Moment hierarchy for a compass–Γ-type model on the bilayer square lattice, K = (1, 1), Γ = 0.5

Spins 1/2 with Pauli matrices σ = (X, Y, Z) sit on the infinite bilayer square lattice. Its 2D cell has four sites (A1 to A4), and A2(−1,0) is A2 shifted by (−1,0) cells. Each cell's ten bonds form two symmetry classes:
class 1, K₁ = 1: x-bonds A1–A2, A1–A2(−1,0), A1–A2(0,−1), A1–A2(−1,−1), A3–A4, A3–A4(1,0), A3–A4(0,1), A3–A4(1,1) (in a layer, making separate nets)
class 2, K₂ = 1: y-bond A1–A4; z-bond A2–A3 (rungs, making dimers)
H = Σ K σᵞᵢσᵞⱼ + Γ Σ (σᵅᵢσᵝⱼ + σᵝᵢσᵅⱼ) counts each bond once, with Γ = 0.5. Here γ is the bond's own axis, and α and β are the other two. Bound the ground-state energy per site, e.

Bounds and proved ranges are rounded outwards (lower ends down, upper ends up). Gaps and percentages come from the printed numbers.

Let k₁, k₂ be the means of ⟨σᵞσᵞ⟩ over each class and g₁, g₂ those of ⟨σᵅσᵝ + σᵝσᵅ⟩ over each class. Then e = 2k₁ + 0.5 k₂ + g₁ + 0.25 g₂. A symmetry that permutes the bonds' axes permutes X, Y and Z with them, by a rotation that includes time reversal if the permutation is odd. One bond is diagonal in Bell states, with levels −1, −1, 0, 2. Term by term, e ≥ −(5/2) × 1 = −2.5000.

Any state bounds e from above. These repeat a unit along the given cell vectors, perhaps with commuting or disjoint gates on top, so that interval arithmetic can evaluate them on the infinite lattice.
optimized unit | repeated by | e ≤
four unentangled spins | (1,0) (0,1) | −2.0590
four spins with 10 commuting gates exp(−iθSᶻSᶻ), one a bond, in local axes | (1,0) (0,1) | −2.0788
one 16-site cluster | (2,0) (1,−2) | −2.0796
one 16-site cluster joined by four 4-site gates | (2,−2) (1,1) | −2.0798

The matrix ⟨P†Q⟩ over any list of operators is positive semidefinite in every state. A ground state averaged over symmetries keeps its energy, so entries can be equated under translations and 32 point operations, and many vanish or coincide by spin symmetries and time reversal. Optimizing over the remaining entries, or moments, is a semidefinite program, whose dual certificate is verified in interval arithmetic. The list is centred on A1, with 1 included, and reach is the sum of an operator's sites' distances from the centre, in bonds. For example, with A1, A2, A4, A2(−1,0) as sites 0 to 3, the matrix's real part includes
P \ Q | X₀ | X₁ | X₃ | iZ₀Z₁ | iZ₀Z₃
X₀ | 1 | k₁ | k₁ | ⟨Y₀Z₁⟩ | ⟨Y₀Z₁⟩
X₁ | k₁ | 1 | ⟨X₁X₃⟩ | ⟨Z₀Y₁⟩ | 0
X₃ | k₁ | ⟨X₁X₃⟩ | 1 | 0 | ⟨Z₀Y₁⟩
iZ₀Z₁ | ⟨Y₀Z₁⟩ | ⟨Z₀Y₁⟩ | 0 | 1 | ⟨Z₁Z₃⟩
iZ₀Z₃ | ⟨Y₀Z₁⟩ | 0 | ⟨Z₀Y₁⟩ | ⟨Z₁Z₃⟩ | 1

rung | operators added (how many) | moments | e ≥ | relative gap to −2.0798 | uncertified k₁, k₂, g₁, g₂ | seconds
1 | X, Y, Z to reach 1 (18); H's own bond strings to reach 1 (15) | 13 | −2.1283 | 2.3% | −0.92, −0.29, −0.07, −0.31 | <0.1
2 | X, Y, Z to reach 3 (114); H's own bond strings to reach 3 (75) | 235 | −2.1273 | 2.3% | −0.92, −0.29, −0.07, −0.30 | 0.1
3 | other Pauli strings on bonds to reach 1 (30) | 235 | −2.0934 | 0.65% | −0.93, −0.15, −0.06, −0.37 | 0.2
4 | products of spins two steps apart to reach 2 (198) | 824 | −2.0864 | 0.32% | −0.94, −0.13, −0.05, −0.36 | 0.8
5 | three-spin products to reach 2 (270) | 1232 | −2.0819 | 0.10% | −0.94, −0.12, −0.05, −0.36 | 3
6 | H's own bond strings to reach 5 (195); other Pauli strings on bonds to reach 5 (390); three-spin products to reach 4 (1026) | 6528 | −2.0807 | 0.043% | −0.94, −0.11, −0.05, −0.37 | 100
Three-spin products live on connected triples.

Starting from rung 5's −2.0819, each group of operators is either dropped or extended by one shell, and the extensions' gains were used to choose rung 6:
operators | e ≥ if dropped | next reach (how many) | moments | e ≥ if extended
X, Y, Z | −2.0823 | 4 (198) | 2091 | −2.0819
H's own bond strings | −2.0837 | 5 (195) | 1978 | −2.0812
other Pauli strings on bonds | −2.0822 | 3 (150) | 1478 | −2.0815
products of spins two steps apart | −2.0838 | not run | – | –
three-spin products | −2.0864 | 3 (810) | 2060 | −2.0810
Dropping three-spin products costs most, 0.0045 or 214% of that rung's gap. Of the extensions that were run, that of three-spin products gains most, 0.0009 or 43% of that rung's gap. Adding other Pauli strings on bonds gained 0.0339 at first, but only 0.0003 of that is lost by dropping them now.

Rung 6 raises the −2.5000 found by hand to −2.0807, with a separate certificate that isn't printed. So −2.0807 ≤ e ≤ −2.0798. Diagonalizing 16 sites with periods (2,0) (0,2) gives an uncertified −2.0805. Minimizing and maximizing a mean under rung 5 and e ≤ −2.0798 bounds it too.
symmetry-averaged mean | rung 6, uncertified | best trial state | proved range
k₁ | −0.943 | −0.944 | −0.959 to −0.920
k₂ | −0.112 | −0.107 | −0.156 to −0.082
g₁ | −0.048 | −0.046 | not run
g₂ | −0.365 | −0.368 | −0.436 to −0.287

At other values of Γ, rung 5 and a state with commuting gates, its repeating unit and angles chosen afresh for each row, give these bounds, beside the rung's uncertified means:
Γ | e ≥ | e ≤ | relative gap | k₁ | k₂ | g₁ | g₂
−0.1 | −2.0328 | −2.0321 | 0.034% | −0.98 | −0.13 | 0.001 | 0.04
0.1 | −2.0330 | −2.0323 | 0.034% | −0.98 | −0.13 | −0.002 | −0.04
0.3 | −2.0454 | −2.0437 | 0.083% | −0.97 | −0.13 | −0.01 | −0.16
0.7 | −2.1717 | −2.1687 | 0.14% | −0.83 | −0.09 | −0.16 | −0.67
0.9 | −2.3627 | −2.3616 | 0.047% | −0.62 | 0.01 | −0.38 | −0.99
1.3 | −3.1158 | −3.1091 | 0.22% | 0.05 | −0.97 | −1.04 | −0.01